Replacing the long-range repulsion in the cation of borole by a short-range lower bound

The neutral parent is C₄H₅B, with the SMILES B1C=CC=C1. Its five heavy atoms, numbered in that order, have one π orbital each, and the five bonds are 1–2–3–4–5 and 1–5. The Hamiltonian is H = −t Σ hᵢⱼ + Σ εᵢnᵢ + U Σ nᵢ↑nᵢ↓ + Σ Vᵢⱼ(nᵢ − zᵢ)(nⱼ − zⱼ), where hᵢⱼ = Σσ (c†ᵢσ cⱼσ + h.c.) hops along a bond. Here t = 2.4 eV and U = 8 eV. The site energy εᵢ is 7 eV on boron 1, and 0 elsewhere. The core charge zᵢ is 0 on atom 1, and 1 elsewhere. The geometry is idealized as flat, with bonds of 1.4 Å and regular rings. The last sum has each pair of atoms once. At r Å apart, Vᵢⱼ is the screened form U/(2√(1 + 0.6117r²)) rounded to 0.01 eV, which at the shortest distances gives 2.70 eV at 1.40 Å and 1.97 eV at 2.265 Å.

E₀ is the lowest energy of this finite Pariser–Parr–Pople model with three π electrons. How much of the repulsion can a short-range model keep, while staying below it as an operator?

Bounds are rounded outwards (lower ones down, upper ones up), and the uniform repulsion W is rounded down. Errors come from the printed numbers, and those marked ≤ are rounded up.

Up to one-body terms the repulsion is ½Σᵢⱼ Vᵢⱼnᵢnⱼ, with Vᵢᵢ = U. Its rows for inequivalent atoms are:
atom 1: 8.00, 2.70, 1.97, 1.97, 2.70
atom 2: 2.70, 8.00, 2.70, 1.97, 1.97
atom 3: 1.97, 2.70, 8.00, 2.70, 1.97

Put xᵢ = nᵢ − ρᵢ, with ρ = (0.14, 0.73, 0.7, 0.7, 0.73) rounded from the symmetry-averaged density of H's numerical ground state, so that Σxᵢ = 0; all eigenvalues below are on such neutral vectors. If V − W is positive semidefinite on them, dropping ½x·(V − W)x can only lower the energy. This is Onsager's argument, and it leaves the repulsion W and a one-body potential. The simpler model's ground state, tried in the full H, also gives an upper bound. A uniform on-site W can be as large as V's least eigenvalue, 4.849 eV. With W = 4.84 eV, the dropped term's mean in H's numerical ground state is spread over V's eigenvectors as follows.

eigenvalue v | ⟨x²⟩ along it | ½(v − 4.84)⟨x²⟩
4.849 (2 modes together) | 0.8816 | 0.004
6.481 (2 modes together) | 0.5344 | 0.438

A small semidefinite program then chooses, for each of two ranges, a W that is positive semidefinite on neutral vectors and makes that mean nearly least, and V − W ⪰ 0 is checked exactly after rounding. The table has one entry of each symmetry class where some W isn't 0.

atom or pair | V | W on-site | W up to one bond
1 | 8.00 | 4.56 | 6.03
2 | 8.00 | 5.05 | 6.03
3 | 8.00 | 4.74 | 6.03
1–2 | 2.70 | 0 | 0.73
2–3 | 2.70 | 0 | 0.73
3–4 | 2.70 | 0 | 0.73

Each interacting model's energy is certified by Cholesky factorization in every spin sector, in about 0.02 s. The best determinant found gives −7.8201 eV, which is 0.4981 eV above the last row's upper bound. Errors are measured from that bound, as shares of this correlation energy.

W | largest eigenvalue of V − W | dropped term's mean in H's state | Σ⟨nᵢ↑nᵢ↓⟩ in the simpler model | E₀ ≥ | E₀ ≤ | lower bound's error
none (Hartree) | 6.48 | 3.869 | 0.42 | −12.7905 | −7.6109 | 898%
uniform on-site | 1.64 | 0.442 | 0.26 | −8.7774 | −8.3002 | 92%
on-site | 1.80 | 0.434 | 0.26 | −8.7682 | −8.3010 | 90%
up to one bond | 0.00 | 0.000 | 0.24 | −8.3183 | −8.3182 | ≤0.03%
all of V | 0.00 | 0.000 | 0.24 | −8.3183 | −8.3182 | –

Cutting V off in the fluctuations x, while keeping the one-body potential, isn't safe. Taking U alone or U and the bonds' Vᵢⱼ as W leaves least eigenvalues of −3.15 and −3.19 eV in V − W, and gives energies of about −6.635 and −8.071 eV, both above E₀.